The saturation field of a Heisenberg magnet on an infinite decorated chain of three sites per cell

Site i has spin sᵢ and spin vector Sᵢ (ħ = 1). H is the sum of h over all shifts of the site numbers by multiples of 3. When −BΣᵢ Sᵢᶻ is added, the fully polarized state is a ground state exactly when B ≥ B*. Enclose B* for
  (a) h = S₁·S₂ + 2S₂·S₃ + 2S₂·S₄ + 2S₂·S₅ + 2S₃·S₅, with all spins 3/2
  (b) h = S₁·S₂ + S₂·S₃ + S₂·S₄ + S₂·S₅ + S₃·S₅, with all spins 1
  (c) h = S₁·S₂ + S₂·S₃ + S₂·S₄ + S₂·S₅ + S₃·S₅, with all spins 1/2
  (d) h = S₁·S₂ + S₂·S₃ + S₂·S₄ + S₂·S₅ + S₃·S₅, with spin 1/2 on sites 1 and 2; 1 on site 3

Bounds are rounded outwards (lower ones down, upper ones up). Percentages come from the rounded numbers as printed.

(a) Put nᵢ = sᵢ − Sᵢᶻ ≥ 0 and let J be the couplings. Counted from the polarized state, the energy is Σ Jnᵢnⱼ + Σ (B − Σⱼ Jsⱼ)nᵢ plus the transverse exchange. With |A|² = A†A, that exchange is the cross part of W/2, where
  W = (1/4)|S₂⁺ + 4S₄⁺|² + |S₂⁺ + 2S₃⁺ + S₅⁺|² + |S₂⁺ + S₄⁺ + S₅⁺|² + translates.
The rest of W is Σ κᵢSᵢ⁻Sᵢ⁺, and Sᵢ⁻Sᵢ⁺ = nᵢ(2sᵢ + 1 − nᵢ) ≤ 2sᵢnᵢ. Both W and Σ Jnᵢnⱼ are nonnegative and can be dropped. So no number of flips lowers the energy once B ≥ Σⱼ Jsⱼ + κᵢsᵢ at every site:
site | Σⱼ Jsⱼ | κᵢ | field
1 | 9/2 | 4 + 1 = 5 | 12
2 | 33/2 | 1/4 + 1 + 1 + 1 + 1 = 17/4 | 183/8
3 | 6 | 4 | 12
So B* ≤ 183/8.

One magnon, made by Σ uᵢSᵢ⁻, lowers the energy if B < Σ Jsᵢsⱼ(uᵢ − uⱼ)²/Σ sᵢuᵢ². With u = (1, 8, 0), changing sign from cell to cell,
  B* ≥ [(9/4)·7² + 9·8² + (9/2)·9² + (9/2)·16²]/[(3/2)·1² + (3/2)·8²] = 2937/130 ≥ 22.5923.

Hence 22.5923 ≤ B* ≤ 22.875, a gap of 1.3% of the lower bound.

(b) Now
  W = (1/2)|S₂⁺ + 2S₃⁺ + S₅⁺|² + (1/2)|S₂⁺ + 2S₄⁺ + S₅⁺|² + translates.
It is enough that B reach these fields:
site | Σⱼ Jsⱼ | κᵢ | field
1 | 2 | 2 | 4
2 | 6 | 1/2 + 1/2 + 1/2 + 1/2 = 2 | 8
3 | 2 | 2 | 4
So B* ≤ 8.

With u = (0, 1, 0), changing sign from cell to cell,
  B* ≥ [4·1² + 2²]/[1²] = 8. The bounds meet, so B* = 8.

(c) Now
  W = (1/2)|S₂⁺ + 2S₃⁺ + S₅⁺|² + (1/2)|S₂⁺ + 2S₄⁺ + S₅⁺|² + translates.
It is enough that B reach these fields:
site | Σⱼ Jsⱼ | κᵢ | field
1 | 1 | 2 | 2
2 | 3 | 1/2 + 1/2 + 1/2 + 1/2 = 2 | 4
3 | 1 | 2 | 2
So B* ≤ 4.

With u = (0, 1, 0), changing sign from cell to cell,
  B* ≥ [1² + (1/4)·2²]/[(1/2)·1²] = 4. The bounds meet, so B* = 4.

(d) Now
  W = (1/2)|S₂⁺ + 2S₃⁺ + S₅⁺|² + (1/2)|S₂⁺ + 2S₄⁺ + S₅⁺|² + translates.
It is enough that B reach these fields:
site | Σⱼ Jsⱼ | κᵢ | field
1 | 1 | 2 | 2
2 | 4 | 1/2 + 1/2 + 1/2 + 1/2 = 2 | 5
3 | 1 | 2 | 3
So B* ≤ 5.

With u = (0, 1, 0), changing sign from cell to cell,
  B* ≥ [(3/2)·1² + (1/4)·2²]/[(1/2)·1²] = 5. The bounds meet, so B* = 5.